Contact forces on a line: energy bounds for AAB, ABB and AABB with masses 2 : 1

Particles on a continuous line, at zero total momentum, have H = Σpᵢ²/2mᵢ − Σgᵢⱼ δ(xᵢ − xⱼ), with ħ = 1, masses m_A = 2 and m_B = 1, and couplings g_AA = 3, g_AB = 1 and g_BB = −1. Like particles are bosons. Bound the bottom E of the spectrum of AAB, ABB and AABB, and test its stability.

Bounds given as decimals are rounded outwards (lower ones down, upper ones up), and decimal values of ε down. Percentages come from the printed numbers.

Pairs. If the kinetic energy is shared out as Σaᵢⱼpᵢⱼ², with pᵢⱼ conjugate to xᵢ − xⱼ, each attractive pair contributes at least −g²/4a. With μ the reduced mass, the naive a = 1/[2μ(N − 1)], for N particles, drops the pairs' overall motion, and Hall and Post's a = (mᵢ + mⱼ)/(2μΣm) does not. Their optimized version also mixes spectators' momenta into each pᵢⱼ (particles are numbered alphabetically). Percentages are gaps to the best upper bound, relative to its size.
For AAB, the attractive pairs AA and AB get a = (1/4, 3/8) and E ≥ −9 + 2 × (−2/3) = −31/3 (79%), or a = (2/5, 9/20) and E ≥ −45/8 + 2 × (−5/9) = −485/72 (16%). With p₁₂ = (p₁ − p₂)/2 and p₁₃ = (p₁ − p₃)/2 + (2/5)p₂, the shares can be a = (0.49307, 0.34626), rounded down, and E ≥ −6.008 (3.8%).
For ABB, the attractive pairs AB get a = 3/8 and E ≥ 2 × (−2/3) = −4/3 (217%), or a = 9/16 and E ≥ 2 × (−4/9) = −8/9 (111%). With p₁₂ = (p₁ − p₂)/2 + (21/64)p₃, the shares can be a = 0.72817, rounded down, and E ≥ −0.6867 (63%).
For AABB, the attractive pairs AA and AB get a = (1/6, 1/4) and E ≥ −27/2 + 4 × (−1) = −35/2 (169%), or a = (1/3, 3/8) and E ≥ −27/4 + 4 × (−2/3) = −113/12 (45%). With p₁₂ = (p₁ − p₂)/2 and p₁₃ = (p₁ − p₃)/2 + (47/120)p₂ + (7/20)p₄, the shares can be a = (0.48377, 0.34560), rounded down, and E ≥ −7.545 (16%).

Orderings. Cut space into the orderings of the particles, and split each contact's g into shares y and y′ for the two orderings that meet there. In one ordering, give the particles numbers u that step up by y from left to right. Completing the squares |∂ᵢΨ + 2mᵢuᵢΨ|², with Σmu shifted to 0, absorbs those shares and leaves the energy ε = −2[Σmu² − (Σmu)²/Σm], so E ≥ min ε. One choice is y = g/2. Another is Barta's, 2mᵢuᵢ = −∂ᵢ ln ψ for ψ = exp(−Σκᵢⱼ|xᵢ − xⱼ|) with κ = μg, and then ε is ψ's local energy. Mirror images are counted together.
For AAB, κ = 3 (AA) and 2/3 (AB).
ordering | ε for y = g/2 | 2mu from ψ | its ε
AAB | −7 | −11/3, 7/3, 4/3 | −101/18
ABA | −2 | −11/3, 0, 11/3 | −121/18
Halving is limited by AAB, where u = (0, 3/2, 2) and E ≥ −2[17/2 − 5²/5] = −7 (21%). Barta's choice is limited by ABA, and gives E ≥ −121/18 (16%).
For ABB, κ = 2/3 (AB) and −1/2 (BB).
ordering | ε for y = g/2 | 2mu from ψ | its ε
ABB | −3/8 | −4/3, 7/6, 1/6 | −41/36
BAB | −1 | −1/6, 0, 1/6 | −1/36
Halving is limited by BAB, where u = (0, 1/2, 1) and E ≥ −2[3/2 − 2²/4] = −1 (138%). Barta's choice is limited by ABB, and gives E ≥ −41/36 (171%).
For AABB, κ = 3 (AA), 2/3 (AB) and −1/2 (BB).
ordering | ε for y = g/2 | 2mu from ψ | its ε
AABB | −89/12 | −13/3, 5/3, 11/6, 5/6 | −89/12
ABAB | −11/3 | −13/3, 1/2, 3, 5/6 | −89/12
ABBA | −3/4 | −13/3, 1/2, −1/2, 13/3 | −347/36
BAAB | −43/4 | −5/6, −3, 3, 5/6 | −187/36
Halving is limited by BAAB, where u = (0, 1/2, 2, 5/2) and E ≥ −2[59/4 − (15/2)²/6] = −43/4 (65%). Barta's choice is limited by ABBA, and gives E ≥ −347/36 (48%).

Best shares. Maximizing min ε, with y + y′ ≥ g at each contact, is a convex problem, whose solution is rounded here. The last column compares its multipliers with the orderings' probabilities in the best one-term trial state, each rounded so that they add up to 1. For AAB:
ordering | y | ε | probability
AAB | 1.5, 0.149 | −5.794 | 0.826 / 0.841
ABA | 0.851, 0.851 | −5.794 | 0.174 / 0.159
So E ≥ −5.794, and with six decimals in y, E ≥ −5.7933 (0.088%, 0.05 s).
For ABB:
ordering | y | ε | probability
ABB | 0.63, −0.42 | −0.5292 | 0.634 / 0.417
BAB | 0.37, 0.37 | −0.5476 | 0.366 / 0.583
So E ≥ −0.5476, and with six decimals in y, E ≥ −0.5359 (27%, <0.01 s).
For AABB:
ordering | y | ε | probability
AABB | 1.5, 0.33, −0.5 | −6.588 | 0.412 / 0.342
ABAB | 1.03, 0.67, −0.14 | −6.589 | 0.232 / 0.217
ABBA | 1.14, −0.5, 1.14 | −6.587 | 0.036 / 0.028
BAAB | −0.03, 1.5, −0.03 | −6.574 | 0.320 / 0.413
So E ≥ −6.589, and with six decimals in y, E ≥ −6.584 (1.4%, 0.02 s).

Upper bounds. The state exp(−Σ c × gap between neighbours) is continuous if each rate c depends only on the two groups that the gap separates, and an ordering then has weight Π1/c, as does its mirror image.
For AAB, ψ has c = 11/3 (A|AB) and 4/3 (B|AA), and the weighted mean of its ε gives E ≤ −451/78. Rates (3.7, 1.4) give −5.7854, and a sum of six such terms gives −5.7882 (0.2 s).
For ABB, ψ has c = 4/3 (A|BB) and 1/6 (B|AB), and the weighted mean of its ε gives E ≤ −1/4. Rates (1.2, 0.43) give −0.4020, and a sum of six such terms gives −0.4205 (0.2 s).
For AABB, ψ has c = 13/3 (A|ABB), 5/6 (B|AAB), 8/3 (AA|BB) and 23/6 (AB|AB), and the weighted mean of its ε gives E ≤ −6.332. Rates (4.2, 1.1, 2.6, 4.1) give −6.467, and a sum of six such terms gives −6.496 (2.5 s).

Result. The same method bounds the fragments, whose energies are the break-up thresholds. For AAB, −5.7933 ≤ E ≤ −5.7882. The thresholds obey E(AA) ≥ −9/2 and E(AB) ≥ −1/3, so AAB is stable by at least 1.2. For ABB, −0.5359 ≤ E ≤ −0.4205. The thresholds obey E(AB) ≥ −1/3 and E(BB) ≥ 0, so ABB is stable by at least 0.087. For AABB, −6.584 ≤ E ≤ −6.496. The thresholds obey E(AAB) ≥ −5.794, E(BB) + E(AA) ≥ −4.500, E(AB) + E(AB) ≥ −0.667 and E(ABB) ≥ −0.536, so AABB is stable by at least 0.70.